Ground state of 16 particles with the Yukawa repulsion exp(−2r)/r on a cone

16 identical classical particles lie on the cone z = 0.5ρ, ρ ≤ 1 (ρ is the distance from the z axis). Each of the 120 pairs adds v = exp(−2r)/r, with r the straight-line distance. Enclose the lowest energy E₀ over all configurations.

Bounds, including the cost of any other n, are rounded outwards (lower ones down, upper ones up). Gaps come from the printed bounds, and shares of the gap are rounded so that they add up.

The tangent in r² at r = 1.46 gives v ≥ 0.10934 − 0.033968r² (rounded outwards). All points lie in a ball of squared radius 1, so Σ_pairs r² ≤ 256, and E₀ ≥ 4.4. A regular 16-gon at ρ = 1 has the distances 0.39, 0.765, 1.111, 1.414, 1.663, 1.848, 1.962, 2. Unrounded, they give v = 1.174, 0.2827, 0.09752, 0.04179, 0.02161, 0.01344, 0.01008, 0.009158, so E₀ ≤ 26.34.

The best of 600 numerical descents (point group C4v), with its particles grouped by place on the meridian, and with distances and energies from the unrounded positions:
particles | ρ | z | azimuths φ (°) | nearest r | Σv within
4 | 0.43 | 0.215 | 75 165 255 345 | 0.608 | 2.363
12 | 1 | 0.5 | 0 30 60 90 120 150 180 210 240 270 300 330 | 0.514 | 10.763
Pairs between rows add 7.455. The total, verified and rounded up, gives E₀ ≤ 20.581.

Let K(x, x′) = Σ_m K_m(s, s′) cos m(φ − φ′), s being the place on the meridian. If each K_m is a positive semidefinite form in a few functions of s, then Σ_ij K, with i = j included, is a sum of squares. Subtracting it and sharing the one-body terms among the pairs gives E₀ ≥ 120 min [v − 2K(x, x′) + W(x) + W(x′)] with W = −K(x, x)/15. With functions adapted to the trial configuration above, a semidefinite program picks K at sampled positions, and the minimum is then bounded rigorously on small cells that cover all positions. Its dual, the relaxed optimum, is a pair distribution that no configuration need have. The table gives its (uncertified) particle count and mean z in zones cut midway between the rows above. Gaps are relative to 16a|v′(a)| = 22.6, with a = 0.514 the median nearest distance.
functions for m = 0, 1, … | relaxed optimum | lower bound | gap | seconds
3 2 1 1 | 1.05 at 0.01, 14.95 at 0.5 | 12.82 | 34% | 5.0
4 2 2 2 1 1 | 1.95 at 0.11, 14.05 at 0.5 | 17.87 | 12% | 4.9
5 4 3 3 2 2 1 1 1 | 3.27 at 0.19, 12.73 at 0.5 | 20.244 | 1.5% | 5.7
7 6 5 4 4 3 3 2 2 2 1 1 1 1 | 3.68 at 0.2, 12.32 at 0.5 | 20.547 | 0.15% | 7.0
10 8 7 7 6 5 5 5 4 4 3 3 2 2 2 1 1 1 1 | 3.69 at 0.21, 12.31 at 0.5 | 20.552 | 0.13% | 15

A harmonic costs nothing on a thin ring where its own sum vanishes. On the trial's largest row, the unrounded angles give Σ_ij cos m(φ − φ′) = 0, 0, 0, 0.01, 0, 0, 0, 0.04, 0, 0, 0, 143.82, 0, 0 for m = 1 to 14. Of the best kernel's gap of 0.029 (with shares from unrounded values), 33% is the trial's Σ_ij K, led by m = 0 (28%). Passing from sampled positions to whole cells loses 17%, and the rest is pairs above the minimum.

The number n of particles with z < 0.359375 is 4 in the trial and 3.69 in the best kernel's relaxed optimum. Once n is fixed, pairs with two, one or no particles there can have separate minima. For n = 4 a new kernel gives 6 × 0.106191 + 48 × 0.19482 + 66 × 0.160286 ≥ 20.567. One more kernel is made for n = 0 to 3 together and one for n = 5 to 16 together (37 s in all), and each n takes the best bound from any kernel, the earlier ones included:
n | E, at least
0 to 1 | 21.509
2 | 21.186
3 | 20.670
4 | 20.567
5 | 20.834
6 | 21.344
7 to 16 | 21.859
Every ground state thus has n = 4, and any other n costs at least 0.089 more. In all, 20.567 ≤ E₀ ≤ 20.581, a gap of 0.062% against the tangent's 72%.